Twelve impenetrable particles of unequal masses

Point particles of masses 2, 1, 2, 6, 3, 2, 3, 6, 6, 3, 2 and 2 keep that order in a hard box of length 1. H = −Σ(1/mᵢ)∂ᵢ², and ψ vanishes at every contact, so this is a billiard in a 12-simplex. Bound its ground energy E, in units of π².

Bounds are rounded outwards (lower ones down, upper ones up). Percentages come from the printed bounds.

Equal masses m are free fermions with E = 650/m, and adding mass lowers E, so 325/3 ≤ E ≤ 650.

Let s₀, …, s₁₂ be the gaps. Their product φ is positive, and its local energy Hφ/φ, whose minimum is a lower bound (Barta), is 1/(s₀s₁) + 2/(s₁s₂) + 1/(s₂s₃) + 1/(3s₃s₄) + 2/(3s₄s₅) + 1/(s₅s₆) + 2/(3s₆s₇) + 1/(3s₇s₈) + 1/(3s₈s₉) + 2/(3s₉s₁₀) + 1/(s₁₀s₁₁) + 1/(s₁₁s₁₂). Apply AM–GM with the weights (8, 8, 6, 3, 6, 6, 5, 4, 4, 6, 6, 8)/70. The resulting monomial is least at s = (8, 16, 14, 9, 9, 12, 11, 9, 8, 10, 12, 14, 8)/140, so π²E ≥ 8×70³/(8³²·9²⁷·10¹⁰·11¹¹·12⁴²·14²⁸·15⁵·16³²·18¹⁵·24⁸)^(1/70), or E ≥ 154.7.

Dropping the kinetic energy of every (k + 1)-th particle turns it into a wall that may stand anywhere. A block between walls costs e/length², and by Hölder the blocks together cost at least (Σ∛e)³. Unequal blocks are triangles and tetrahedra, certified by finite elements. Their e and all cube roots are rounded down.

k | frozen particles | blocks' masses and e | cost
1 | 1, 3, 5, 7, 9, 11 | (1) 1; (6) 1/6; (2) 1/2; (6) 1/6; (3) 1/3; (2) 1/2 | (1 + 0.550 + 0.793 + 0.550 + 0.693 + 0.793)³ ≥ 83.97
1 | 2, 4, 6, 8, 10, 12 | (2) 1/2; (2) 1/2; (3) 1/3; (3) 1/3; (6) 1/6; (2) 1/2 | (0.793 + 0.793 + 0.693 + 0.693 + 0.550 + 0.793)³ ≥ 80.34
2 | 1, 4, 7, 10 | (1, 2) 3.643; (3, 2) 2.062; (6, 6) 5/6; (2, 2) 5/2 | (1.538 + 1.272 + 0.941 + 1.357)³ ≥ 133.2
2 | 2, 5, 8, 11 | (2) 1/2; (2, 6) 1.555; (2, 3) 2.062; (6, 3) 1.214; (2) 1/2 | (0.793 + 1.158 + 1.272 + 1.066 + 0.793)³ ≥ 131.2
2 | 3, 6, 9, 12 | (2, 1) 3.643; (6, 3) 1.214; (3, 6) 1.214; (3, 2) 2.062 | (1.538 + 1.066 + 1.066 + 1.272)³ ≥ 120.7
3 | 1, 5, 9 | (1, 2, 6) 6.832; (2, 3, 6) 4.415; (3, 2, 2) 6.125 | (1.897 + 1.640 + 1.829)³ ≥ 154.5
3 | 2, 6, 10 | (2) 1/2; (2, 6, 3) 4.622; (3, 6, 6) 3.054; (2, 2) 5/2 | (0.793 + 1.665 + 1.450 + 1.357)³ ≥ 145.9
3 | 3, 7, 11 | (2, 1) 3.643; (6, 3, 2) 4.415; (6, 6, 3) 3.054; (2) 1/2 | (1.538 + 1.640 + 1.450 + 0.793)³ ≥ 159.3
3 | 4, 8, 12 | (2, 1, 2) 8.892; (3, 2, 3) 5.325; (6, 3, 2) 4.415 | (2.071 + 1.746 + 1.640)³ ≥ 162.5

Each particle moves in k of its k + 1 rows, so E ≥ 83.97 + 80.34 ≥ 164.3, E ≥ (133.2 + 131.2 + 120.7)/2 ≥ 192.5 and E ≥ (154.5 + 145.9 + 159.3 + 162.5)/3 ≥ 207.4. From above, try Πsᵃ, with a power a for each gap.

gap | adjacent Σ1/m | a | Σ(1/m)/(2a − 1) | mean s
s₀ | 1/2 | 5/4 | 1/3 | 3.5/50 = 0.070
s₁ | 1/2 + 1 = 3/2 | 7/4 | 3/5 | 4.5/50 = 0.090
s₂ | 1 + 1/2 = 3/2 | 7/4 | 3/5 | 4.5/50 = 0.090
s₃ | 1/2 + 1/6 = 2/3 | 3/2 | 1/3 | 4/50 = 0.080
s₄ | 1/6 + 1/3 = 1/2 | 5/4 | 1/3 | 3.5/50 = 0.070
s₅ | 1/3 + 1/2 = 5/6 | 3/2 | 5/12 | 4/50 = 0.080
s₆ | 1/2 + 1/3 = 5/6 | 3/2 | 5/12 | 4/50 = 0.080
s₇ | 1/3 + 1/6 = 1/2 | 5/4 | 1/3 | 3.5/50 = 0.070
s₈ | 1/6 + 1/6 = 1/3 | 5/4 | 2/9 | 3.5/50 = 0.070
s₉ | 1/6 + 1/3 = 1/2 | 5/4 | 1/3 | 3.5/50 = 0.070
s₁₀ | 1/3 + 1/2 = 5/6 | 3/2 | 5/12 | 4/50 = 0.080
s₁₁ | 1/2 + 1/2 = 1 | 3/2 | 1/2 | 4/50 = 0.080
s₁₂ | 1/2 | 5/4 | 1/3 | 3.5/50 = 0.070

With Σ(2a + 1) = 50 and the fourth column's sum, Dirichlet's integral gives π²E ≤ 49×48×(931/180)/4. A polynomial factor improves on it:

degree | terms | E ≤ | excess over 207.4 | time
0 | 1 | 308.2 | 49% | 9 ms
1 | 13 | 303.5 | 46% | 10 ms
2 | 91 | 281.5 | 36% | 30 ms
3 | 455 | 275.7 | 33% | 0.6 s

So 207.4 ≤ E ≤ 275.7, where the lower bound is that of k = 3. The last trial state has the mean gaps (0.069, 0.098, 0.098, 0.076, 0.068, 0.080, 0.080, 0.068, 0.061, 0.068, 0.081, 0.085, 0.068).